A waveguide of width 3 with two bulges

x | 0 | 3 | 5 | 8 | 10 | 13 | 15 | 17 | 21 | 22 | 23 | 26 | 28
ceiling | 3 | 2 | 2 | 1 | −1 | 1 | −3 | −6 | −5 | −5 | −3 | −3 | −4
floor | 0 | 1 | 0 | −1 | −3 | −3 | −5 | −7 | −7 | −6 | −7 | −8 | −7

Two hard walls run straight between these heights, and level beyond them. Bound the eigenvalues λₙ of −∇² below the continuum.

Bounds are rounded outwards (lower ones down, upper ones up), and all levels with the potential V are rounded down. Gaps and percentages come from the printed numbers.

The continuum's edge is π²/9 = 1.096623. A cross-section of width w costs at least V = π²/w², so the lowest level of −f″ + Vf is a lower bound. Trial states f(x) times the local transverse ground state instead see W = V + (π²(a² + ab + b²)/3 + (a − b)²/4)/w², where a and b are the floor's and ceiling's slopes. So every level of −f″ + Wf is an upper bound (Born–Huang).

x | w | a, b | Ww²
0 to 3 | 3 to 1 | 1/3, −1/3 | 28π²/27 + 1/9 = 10.35
3 to 5 | 1 to 2 | −1/2, 0 | 13π²/12 + 1/16 = 10.75
5 to 8 | 2 | −1/3, −1/3 | 10π²/9 = 10.97
8 to 10 | 2 | −1, −1 | 2π² = 19.74
10 to 13 | 2 to 4 | 0, 2/3 | 31π²/27 + 1/9 = 11.44
13 to 15 | 4 to 2 | −1, −2 | 10π²/3 + 1/4 = 33.15
15 to 17 | 2 to 1 | −1, −3/2 | 31π²/12 + 1/16 = 25.56
17 to 21 | 1 to 2 | 0, 1/4 | 49π²/48 + 1/64 = 10.09
21 to 22 | 2 to 1 | 1, 0 | 4π²/3 + 1/4 = 13.41
22 to 23 | 1 to 4 | −1, 2 | 2π² + 9/4 = 21.99
23 to 26 | 4 to 5 | −1/3, 0 | 28π²/27 + 1/36 = 10.26
26 to 28 | 5 to 3 | 1/2, −1/2 | 13π²/12 + 1/4 = 10.94

At the energy edge − κ², the solution that decays on the left starts with f′/f = κ. By Sturm, a level lies lower exactly if f has a node or ends with f′/f < −κ. In unit steps, integrate with each step's least V at κ = 0.7, and with its largest W at κ = 0.47. The integration carries unrounded values.

to x | w there | least V | f′/f | largest W | f′/f
1 | 7/3 | 1.097 | 0.700 | 1.900 | 0.919
2 | 5/3 | 1.813 | 1.045 | 3.725 | 1.654
3 | 1 | 3.553 | 1.690 | 10.346 | 3.073
4 | 3/2 | 4.386 | 1.939 | 10.755 | 3.143
5 | 2 | 2.467 | 1.395 | 4.780 | 1.993
6 | 2 | 2.467 | 1.366 | 2.742 | 1.400
7 | 2 | 2.467 | 1.364 | 2.742 | 1.368
8 | 2 | 2.467 | 1.364 | 2.742 | 1.366
9 | 2 | 2.467 | 1.364 | 4.935 | 2.001
10 | 2 | 2.467 | 1.364 | 4.935 | 2.014
11 | 8/3 | 1.388 | 0.951 | 2.861 | 1.439
12 | 10/3 | 0.888 | 0.646 | 1.609 | 0.939
13 | 4 | 0.617 | 0.399 | 1.030 | 0.573
14 | 3 | 0.617 | 0.293 | 3.683 | 1.619
15 | 2 | 1.097 | 0.571 | 8.287 | 2.716
16 | 3/2 | 2.467 | 1.293 | 11.360 | 3.237
17 | 1 | 4.386 | 1.928 | 25.559 | 5.0
18 | 5/4 | 6.317 | 2.385 | 10.091 | 3.039
19 | 3/2 | 4.386 | 1.952 | 6.458 | 2.368
20 | 7/4 | 3.223 | 1.629 | 4.485 | 1.909
21 | 2 | 2.467 | 1.380 | 3.295 | 1.570
22 | 1 | 2.467 | 1.365 | 13.409 | 3.538
23 | 4 | 0.617 | 0.583 | 21.989 | 4.6
24 | 13/3 | 0.526 | 0.312 | 0.641 | 0.724
25 | 14/3 | 0.453 | 0.113 | 0.547 | 0.195
26 | 5 | 0.395 | −0.102 | 0.471 | −0.224
27 | 4 | 0.395 | −0.372 | 0.684 | −0.565
28 | 3 | 0.617 | −0.574 | 1.216 | −0.525

The first ends above −0.7 with no node, so no level is below 0.6066. The second ends below −0.47, so λ₁ ≤ 0.8758. These and finer steps give these levels, where with V only the first is a bound:

step | levels with V | with W
1 | 0.6139, 1.0141, 1.0699 | 0.8730
1/4 | 0.6717 | 0.7671
1/32 | 0.6910 | 0.7448

Cutting off a lead 1.5 widths down with a Robin wall of coefficient κ leaves a tail that costs at least its threshold minus κ². So λₙ is at least the smaller of that and the cut region's n-th level, which finite elements bound by Lehmann–Goerisch. The same functions, with tails that decay at the rate κ, give upper bounds. Binding is the edge minus the upper bound.

n | κ | lower | upper | binding/edge | gap/binding
1 | 0.6051 | 0.730357 | 0.730359 | 33.4% | 0.00055%

Neumann cuts at x = 0 and 28 leave level 2 at or above 1.311, so exactly one level lies below the edge. Of the binding energy of λ₁, in steps of 1/32, V gives 111%, and W gives 96%.